An organic radical with 13 nuclei, in a field

An electron spin 1/2 has H = 30 Sᶻ + Σ A S·I (model values, MHz) with 4 × ¹H (I = 1/2, A = 15), 4 × ¹H (I = 1/2, A = 5), 2 × ¹⁹F (I = 1/2, A = 2), 1 × ¹H (I = 1/2, A = 1) and 2 × ¹H (I = 1/2, A = −10). Bound the lowest energy E at M = Sᶻ + Σ Iᶻ = −4, 0 and 5.

Bounds are rounded outwards (lower ones down, upper ones up), and the pieces' minima and the coefficients in Hψ/ψ are rounded down. Gains and percentages come from the printed bounds.

A star of bonds has no sign problem, so by Perron–Frobenius each group's total spin K is maximal in the lowest state, K = (2, 2, 1, 1/2, 1). Give each a piece A S·K + βSᶻ − μm, with m = Sᶻ + Kᶻ. These sum to H − μM if Σβ = 30 + 4μ, and then E ≥ μM + the sum of their minima. Their lower Breit–Rabi levels are −A/4 − μm − ½√(A²(K+½)² + 2Aβm + β²), or AK/2 ± β/2 − μm in the stretched states m = ±(K+½). With μ = 0, β = (19, 7, 3, 1, 0) gives E ≥ −29.354 − 10.057 − 2.950 − 0.958 − 5.000 = −48.319 at every M.

Barta's bound is E ≥ min Hψ/ψ for any ψ > 0, with the off-diagonal elements made negative. View a group as 2K qubits with n up, and take ψ = Π zⁿ. To the diagonal energy, flip-flops add −Σ|A|z(2K − n)/2 with the electron up, and −Σ|A|n/(2z) with it down.

M = −4. The basis state Sᶻ = −1/2, Kᶻ = (1, −2, −1, −1/2, −1) gives E ≤ −(30 + 15×1 − 5×2 − 2×1 − 1×1/2 + 10×1)/2 = −21.25. With μ = −3.6 the minima are:
  A = 15, β = 17.1, at m = −1/2: −3.75 − 1.8 − ½√(37.5² − 256.5 + 17.1²) ≥ −24.538
  A = 5, β = 10.1, at m = −3/2: −1.25 − 5.4 − ½√(12.5² − 151.5 + 10.1²) ≥ −11.817
  A = 2, β = −0.8, at m = −3/2 (stretched): 1 + 0.4 − 5.4 ≥ −4.000
  A = 1, β = −3, at m = −1 (stretched): 0.25 + 1.5 − 3.6 ≥ −1.850
  A = −10, β = −7.8, at m = −1/2: 2.5 − 1.8 − ½√(15² − 78 + 7.8²) ≥ −6.509
So E ≥ −24.538 − 11.817 − 4.000 − 1.850 − 6.509 + 14.4 = −34.314. With z = (1, 0.2, 0.072, 0.035, 1), Hψ/ψ is at least:
  electron up, Σn = 2: −43.412 + 15n₁ + 3n₂ + 1.072n₃ + 0.517n₄, least at (0, 0, 0, 0, 2): −43.412
  electron down, Σn = 3: 1.25 − 15n₁ − 15n₂ − 14.889n₃ − 14.786n₄, least at (3, 0, 0, 0, 0): −43.75
So E ≥ −43.75 by Barta. Diagonalizing 42 states certifies [−31.2366, −31.2365], with ⟨Kᶻ⟩ ≈ (0.29, −1.71, −0.98, −0.50, −0.84).

M = 0. The basis state Sᶻ = −1/2, Kᶻ = (2, 1, −1, −1/2, −1) gives E ≤ −(30 + 15×2 + 5×1 − 2×1 − 1×1/2 + 10×1)/2 = −36.25. With μ = −1.9 the minima are:
  A = 15, β = 11.5, at m = 3/2: −3.75 + 2.85 − ½√(37.5² + 517.5 + 11.5²) ≥ −23.572
  A = 5, β = 14.4, at m = −1/2: −1.25 − 0.95 − ½√(12.5² − 72 + 14.4²) ≥ −10.739
  A = 2, β = 2.3, at m = −1/2: −0.5 − 0.95 − ½√(3² − 4.6 + 2.3²) ≥ −3.007
  A = 1, β = −1.2, at m = −1 (stretched): 0.25 + 0.6 − 1.9 ≥ −1.050
  A = −10, β = −4.6, at m = −3/2 (stretched): −5 + 2.3 − 2.85 ≥ −5.550
So E ≥ −23.572 − 10.739 − 3.007 − 1.050 − 5.550 = −43.918. With z = (1.5, 1.5, 1, 1, 1), Hψ/ψ is at least:
  electron up, Σn = 6: −73.75 + 18.75n₁ + 6.25n₂ + 2n₃ + n₄, least at (0, 1, 2, 1, 2): −62.5
  electron down, Σn = 7: 1.25 − 12.5n₁ − 4.167n₂ − 2n₃ − n₄, least at (4, 3, 0, 0, 0): −61.251
So E ≥ −62.5 by Barta. Diagonalizing 142 states certifies [−40.858, −40.857], with ⟨Kᶻ⟩ ≈ (1.74, 1.03, −0.93, −0.49, −0.93).

M = 5. The basis state Sᶻ = −1/2, Kᶻ = (2, 2, 1, 1/2, 0) gives E ≤ −(30 + 15×2 + 5×2 + 2×1 + 1×1/2)/2 = −36.25. With μ = 3.9 the minima are:
  A = 15, β = 16, at m = 3/2: −3.75 − 5.85 − ½√(37.5² + 720 + 16²) ≥ −34.005
  A = 5, β = 5, at m = 3/2: −1.25 − 5.85 − ½√(12.5² + 75 + 5²) ≥ −15.104
  A = 2, β = 3, at m = 1/2: −0.5 − 1.95 − ½√(3² + 6 + 3²) ≥ −4.900
  A = 1, β = 3.6, at m = 0: −0.25 − ½√(1² + 3.6²) ≥ −2.119
  A = −10, β = 18, at m = 1/2: 2.5 − 1.95 − ½√(15² − 180 + 18²) ≥ −9.055
So E ≥ −34.005 − 15.104 − 4.900 − 2.119 − 9.055 + 19.5 = −45.683. With z = (4.08, 14.2, 37.1, 75.2, 8.62), Hψ/ψ is at least:
  electron up, Σn = 11: −463.65 + 38.1n₁ + 38n₂ + 38.1n₃ + 38.1n₄ + 38.1n₅, least at (4, 4, 2, 1, 0): −44.95
  electron down, Σn = 12: 1.25 − 9.339n₁ − 2.677n₂ − 1.027n₃ − 0.507n₄ + 4.419n₅, least at (4, 4, 2, 1, 1): −44.956
So E ≥ −44.956 by Barta. Diagonalizing 19 states certifies [−40.7656, −40.7655], with ⟨Kᶻ⟩ ≈ (1.92, 1.99, 1.00, 0.50, 0.03).

Each bound's distance from the upper end of E's enclosure, relative to that end's gain below the basis state. The last two bounds optimize a log ψ that is quadratic in the n's:
M | gain | pieces | Barta | quadratic, lower | quadratic, upper
−4 | 9.9865 | 31% | 125% | −31.301 (0.65%) | −31.2352 (0.013%)
0 | 4.607 | 66% | 470% | −41.74 (19%) | −40.824 (0.72%)
5 | 4.5155 | 109% | 93% | −40.7656 (<0.01%) | −40.7655 (<0.01%)